The saturation field of the Kondo–Heisenberg model on the chain of linked triangles

Spin-½ electrons move on an infinite one-dimensional lattice with sites A, B and C in each cell. Each site i also has a localized spin ½, labelled i′. Each cell's bonds, with the far end's cell offset in brackets, are of three types:
  α (in triangles): A–B, B–C
  β (in triangles): A–C
  γ (links): C–A(1)
Coordination numbers are 3 for A and C, and 2 for B.

  H = Σ_bonds [−t T_ij + J′ S_i′·S_j′] + Σ_sites J_K S_i·S_i′,

with T_ij = Σ_σ (c†_iσ c_jσ + h.c.), n_i = n_i↑ + n_i↓ and S_i the spin at i. Here t = 1, J′ = 2 and J_K = 3. There is n = 1 electron per site. A field adds −ω times the total Sᶻ. What is the least ω = ω_c at which the state with all spins up is a ground state?

Bounds are rounded outwards (lower ones down, upper ones up), and Lanczos's values of Δ up. Percentages come from the printed bounds.

A lower bound on ω_c. The polarized state cannot hop, and is an eigenstate of H with energy 17/12 per site. If one flipped spin changes H by Δ, a dilute gas of them wins for ω < −Δ. Apply −S⁻_A + 2 S⁻_A′ + S⁻_C − 2 S⁻_C′, summed over the cells R with phase exp(ikR) at k = 0. Lanczos's recursion from this state has the diagonal elements −6.7, 1409/1070, ≈−2.9124, ≈−1.2152, ≈−0.81138 and squared couplings 3.21, ≈4.8656, ≈9.1252, ≈2.2425. Numbers marked ≈ are rounded from exact fractions, which the later steps use. Two vectors give Δ ≤ −7.0821, and further ones −7.1394, −7.1779 and −7.1820.
A larger basis has every configuration, up to translation, that H reaches in a few steps from a flip within one site. With 112 of them, the lowest Δ is about −7.184 at k = 0, −7.139 at π/6, −7.013 at π/3, −6.826 at π/2, −6.619 at 2π/3, −6.446 at 5π/6 and −6.376 at π. At k = 0 the proved bounds are:
steps | configurations | ω_c is at least
1 | 14 | 7.1064
2 | 22 | 7.1640
3 | 32 | 7.1797
4 | 40 | 7.1830
6 | 58 | 7.1841
9 | 86 | 7.1842
Going on to 112 configurations adds nothing at this precision.
The flip can also fall apart. A hole at k = 0 changes H by at most −2.7500, and a distant down electron at k = 0 by at most −3.4820, so ω_c ≥ 6.232, which is no better.

An upper bound. Spread the terms of one cell of H − ωSᶻ − μ Σ n_i over equivalent places in a cluster operator h, or in several (I, II, …). The whole is then a positive sum of symmetric copies of these, so if all spins up is lowest in each, it is an exact ground state. The table has the least ω for which this was proved, with each type of term's total shared equally and with the shares optimized. In equal sharing, each of several clusters counts once for every symmetric copy that it has per cell. The equivalent sites are A ~ C. Sites are named by position, so B1 is site B of cell 1.
row | sites | bonds | equal weights | optimized | excess over 7.1842 | seconds
(a) | A0 B0; A0 C0; C0 A1 | 1α; 1β; 1γ | 8.605 | 8.103 | 13% | 0.2
(b) | A0 B0 C0; B0 C0 A1 | 2α 1β; 1α 1γ | 9.835 | 7.418 | 3.3% | 0.6
(c) | A0 B0 C0 A1 | 2α 1β 1γ | 8.059 | 7.296 | 1.6% | 0.8

Row (a), with sites numbered from 1 as listed, has bonds α 12 in I, β 12 in II and γ 12 in III. At ω = 8.11 and μ = 0, take
  h on I = −2 T_12 − 0.421 S_1·S_1′ + 3 S_2·S_2′ + 4 S_1′·S_2′ − 2.324 Sᶻ_1 − 2.797 Sᶻ_1′ − 8.11 Sᶻ_2 − 8.11 Sᶻ_2′.
  h on II = −T_12 + 3.211(S_1·S_1′ + S_2·S_2′)/2 + 2 S_1′·S_2′ − 6.948(Sᶻ_1 + Sᶻ_2)/2 − 6.712(Sᶻ_1′ + Sᶻ_2′)/2.
  h on III = −T_12 + 3.21(S_1·S_1′ + S_2·S_2′)/2 + 2 S_1′·S_2′ − 6.948(Sᶻ_1 + Sᶻ_2)/2 − 6.711(Sᶻ_1′ + Sᶻ_2′)/2.
All spins up has −9.02575, −5.52725 and −5.527. With Sᶻ lower by ½, 1, 3/2, … the lowest levels exceed that by about 0.04, 0.006, 0.04, 0.01, 4.54, 8.26, 15.67, 21.34 on I; 0.34, 0.002, 1.15, 1.65, 4.62, 6.84, 10.52, 13.66 on II; 0.34, 0.003, 1.15, 1.65, 4.62, 6.84, 10.52, 13.66 on III. So ω_c ≤ 8.11. The table's 8.103 has a separate certificate, not shown, with less rounded coefficients.

Row (c) has bonds α 12 23, β 13, γ 34. At ω = 7.3 and μ = −0.778, take
  h = −0.974 T_12 − 1.026 T_23 − T_13 − T_34 + 1.092 S_1·S_1′ + 4.17 S_3·S_3′ + 0.738 S_4·S_4′ + 3 S_2·S_2′ + 1.994 S_1′·S_2′ + 2.006 S_2′·S_3′ + 2 S_1′·S_3′ + 2 S_3′·S_4′ + 0.574 n_1 + 0.678 n_3 + 0.304 n_4 + 0.778 n_2 − 3.297 Sᶻ_1 − 8.964 Sᶻ_3 − 2.339 Sᶻ_4 − 3.836 Sᶻ_1′ − 8.197 Sᶻ_3′ − 2.567 Sᶻ_4′ − 7.3 Sᶻ_2 − 7.3 Sᶻ_2′.
All spins up has −15.316. The levels exceed that by about 0.001, 0.003, 0.33, 0.89, 1.55, 2.72, 3.60, 5.33, 7.20, 10.55, 13.69, 17.48, 23.13, 28.65, 36.79, 43.80. So ω_c ≤ 7.3. The table's 7.296 has a separate certificate.

Row (c) is best, and equal weights reach only 8.059. Result: 7.1842 ≤ ω_c ≤ 7.296. So no larger complex can lie more than 0.1118 per flip below the best of the trial states. The upper bound comes from the separate certificate for row (c).